Delsarte–Yudin and Cohn–Woo three-point bounds for 43 particles on the sphere S³ with the Coulomb repulsion 1/r

N = 43 classical particles lie on the unit sphere in ℝ⁴, and r is the chord between two. The energy E sums 1/r over all 903 pairs, and E₀ is its minimum.

Bounds are rounded outwards (lower ones down, upper ones up). The percentages that pairs and triples leave or close come from the printed bounds.

With t = x·y = 1 − r²/2, a pair has f(t) = 1/(2 − 2t)^(1/2). The zonal polynomials of S³ are P₁ = t, P₂ = (4t² − 1)/3, P₃ = 2t³ − t, P₄ = (16t⁴ − 12t² + 1)/5, P₅ = (16t⁵ − 16t³ + 3t)/3, P₆ = (64t⁶ − 80t⁴ + 24t² − 1)/7, … By the addition theorem, each structure factor S_k = 1 + (2/43) Σ_pairs P_k(t) is a sum of squares. For h = Σ c_k P_k,
E = 924.5 c₀ − 21.5 h(1) + Σ_pairs (f − h) + 21.5 Σ_(k≥1) c_k S_k,
so E₀ ≥ 924.5 c₀ − 21.5 h(1) if h ≤ f and c₁, c₂, … ≥ 0.

Where should h touch f? The uniform moments are ⟨t^j⟩ = 0, 1/4, 0, 1/8, 0, 5/64, 0, 7/128, … If S₁ to S_m vanished, a particle's 42 partners would have Σ t^j = 43⟨t^j⟩ − 1 = −1, 39/4, −1, 35/8, −1, 151/64, −1, 173/128, … up to j = m. Rule m, the Gauss or Radau quadrature for these sums, puts w partners at each root t of a polynomial. As f's derivatives are nonnegative, its Hermite interpolant there is an h ≤ f. Each has c_k ≥ 0, and proves E₀ ≥ 21.5 Σ w f. The last column is the rule's own 1 + Σ w P_(m+1)(t), which no real configuration can make negative. All entries are calculated from the unrounded t and w.
m | polynomial | t (w) | f(t) | lower bound | S_(m+1)
1 | 42t + 1 | −0.024 (42) | 0.6988 | 631.0 | −13
2 | (t + 1)(164t − 35) | −1 (8.21), 0.213 (33.79) | 0.5000, 0.7973 | 667.4 | −14
3 | 152t² + 12t − 35 | −0.521 (20.32), 0.442 (21.68) | 0.5734, 0.9466 | 691.7 | −6.6
4 | (t + 1)(210t² − 46t − 35) | −1 (2.82), −0.313 (22.51), 0.532 (16.67) | 0.5000, 0.6171, 1.034 | 699.46 | −6.3
5 | 58t³ + 12t² − 25t − 2 | −0.732 (9.51), −0.078 (20.01), 0.603 (12.48) | 0.5374, 0.6810, 1.122 | 703.91 | −2.8
6 | (t + 1)(368t³ − 18t² − 138t + 3) | −1 (1.14), −0.599 (11.92), 0.022 (17.94), 0.627 (11) | 0.5000, 0.5591, 0.7149, 1.157 | 704.993 | −0.88
7 | 208t⁴ + 160t³ − 96t² − 60t + 3 | −0.909 (2.49), −0.538 (11.71), 0.047 (17.07), 0.631 (10.73) | 0.5118, 0.5702, 0.7243, 1.163 | 705.127 | 4.4
At m = 8, the rule has a root outside (−1, 1). Rule 7 has S₉ = 3.8, S₁₀ = −2.6, S₁₁ = 0.19, S₁₂ = 1.4, S₁₃ = 0.74. Imposing S_k ≥ 0 up to k = 24 gives 705.182.

For an explicit h of degree 5, round the nodes to −0.7, −0.7, −0.1, −0.1, 0.6, 0.6 (doubled where h is tangent). Calculated unrounded and shown to 5 decimals, f's divided differences are
order 0: 0.54233, 0.54233, 0.6742, 0.6742, 1.11803, 1.11803
order 1: 0.15951, 0.21979, 0.30645, 0.63405, 1.39754
order 2: 0.10047, 0.14444, 0.46799, 1.09071
order 3: 0.07329, 0.24888, 0.88959
order 4: 0.13508, 0.49285
order 5: 0.27521
h = 0.54233 + 0.15951(t + 0.7) + 0.10047(t + 0.7)² + 0.07329(t + 0.7)²(t + 0.1) + 0.13508(t + 0.7)²(t + 0.1)² + 0.27521(t + 0.7)²(t + 0.1)²(t − 0.6)
= 0.70666 + 0.34432t + 0.21778t² + 0.23987t³ + 0.41029t⁴ + 0.27521t⁵
= 0.81239 + 0.55026 P₁ + 0.39412 P₂ + 0.25754 P₃ + 0.12821 P₄ + 0.0516 P₅.
Here f − h = (t + 0.7)²(t + 0.1)²(t − 0.6)² f⁽⁶⁾(ξ)/720 ≥ 0, h(1) = 2.1941 and E₀ ≥ 703.8.

Could real particles follow rule 7? Call its shells A, B, C, D. The polynomials ℓ_a = Σ ℓ_ak P_k that are 1 on shell a and 0 on the others are 0.0348 − 0.303 P₁ + 0.1918 P₂ − 0.9179 P₃, 0.3341 − 0.3393 P₁ + 0.6847 P₂ + 1.9746 P₃, 0.3196 − 0.235 P₁ − 1.8763 P₂ − 1.5329 P₃, 0.3115 + 0.8772 P₁ + 0.9998 P₂ + 0.4761 P₃. Sums of their products would be uniform averages, so a pair in shell c, at t, would carry 43 Σ ℓ_ak ℓ_bk P_k(t)/n_k − ℓ_a(1)δ_bc − ℓ_b(1)δ_ac triangles with the other sides a and b, where n_k = 1, 4, 9, 16 counts harmonics. The table uses the unrounded t and ℓ, and takes each triangle on one of its sides.
ab on c | Gram determinant | count
AA on A | −2.976 | −0.06
AB on A | −1.829 | 0.204
AC on A | −0.576 | −0.448
AD on A | −0.007 | 1.795
BB on A | −0.931 | −0.803
BC on A | −0.071 | 3.914
BD on A | 0.104 | 8.397
CC on A | 0.166 | 13.025
CD on A | −0.279 | 0.578
DD on A | −1.343 | −0.04
BB on B | −0.18 | 1.317
BC on B | 0.446 | 5.289
BD on B | 0.388 | 4.276
CC on B | 0.704 | 6.391
CD on B | 0.279 | 4.557
DD on B | −0.513 | 0.11
CC on C | 0.994 | 5.219
CD on C | 0.601 | 4.566
DD on C | 0.24 | 2.953
DD on D | 0.309 | 4.921
The count is negative for AA on A, AC on A, BB on A and DD on A. The count is positive, although a negative determinant forbids the triangle, for AB on A, AD on A, BC on A, CD on A, BB on B and DD on B.

For three distinct particles x, y, z let u = x·y, v = x·z, p = y·z − uv and q = (1 − u²)(1 − v²). The zonal polynomials of the azimuths about x become Q₀ = 1, Q₁ = p, Q₂ = (3p² − q)/2, Q₃ = (5p³ − 3pq)/2, Q₄ = (35p⁴ − 30p²q + 3q²)/8, Q₅ = (63p⁵ − 70p³q + 15pq²)/8, … Averaged over triples, M_k[i, j] = 41⟨u^i v^j Q_k⟩ + ⟨u^(i+j) (1 − u²)^k⟩ is positive semidefinite, by the same addition theorem, and the Gram determinant requires q ≥ p². A semidefinite program adds this up to total degree D, and interval arithmetic verifies its bound.
D | moments | nearest shells t (w) with w > 0.06, uncertified | lower bound | seconds
14 | 146 | …, −0.49 (2.5), −0.15 (6.8), 0.1 (12.3), 0.62 (2.8), 0.64 (7.8) | 705.188 | 4.9
16 | 203 | …, −0.12 (8.3), 0.1 (9.1), 0.23 (1.8), 0.63 (8.9), 0.66 (1.5) | 705.232 | 16

The best of 1000 numerical descents has, numerically, 11 kinds of site, with t from −1 to 0.679. Its verified energy gives 705.232 ≤ E₀ ≤ 705.480. Random positions average 766.49, so the correlation energy (the amount that the upper bound saves) is 61.01. Pairs alone leave 0.49% of the correlation energy. Triples close 2.0% of that at D = 14 and 16.8% at D = 16, leaving 0.41%.

At D = 16 the gain over pairs (uncertified) falls to 94% without q ≥ p², 29% without M₁, 60% without M₂, 65% without M₃ and 92% without M₅. It stays above 95% without any one of M₀ and M₄. These tests don't cover the other constraints. S₁ to S₁₀ are 0, 0.00011, 0, 0.00016, 0.00012, 0.00094, 0.055, 5.3, 0.88, 0.41 in the relaxed optimum (where 0 means under 10⁻⁴) and 3.4×10⁻¹¹, 2.6×10⁻⁷, 7.5×10⁻⁵, 0.016, 0.00099, 0.043, 0.30, 5.0, 0.34, 0.89 in the trial. On the trial, the certificate's slack comes from penalized triangles (55%), M₂ (23%), M₃ (7%), M₄ (7%) and smaller terms (8%). No pair's slack can exceed the gap, so interval bounds on it show that a ground state has every r ≥ 0.35.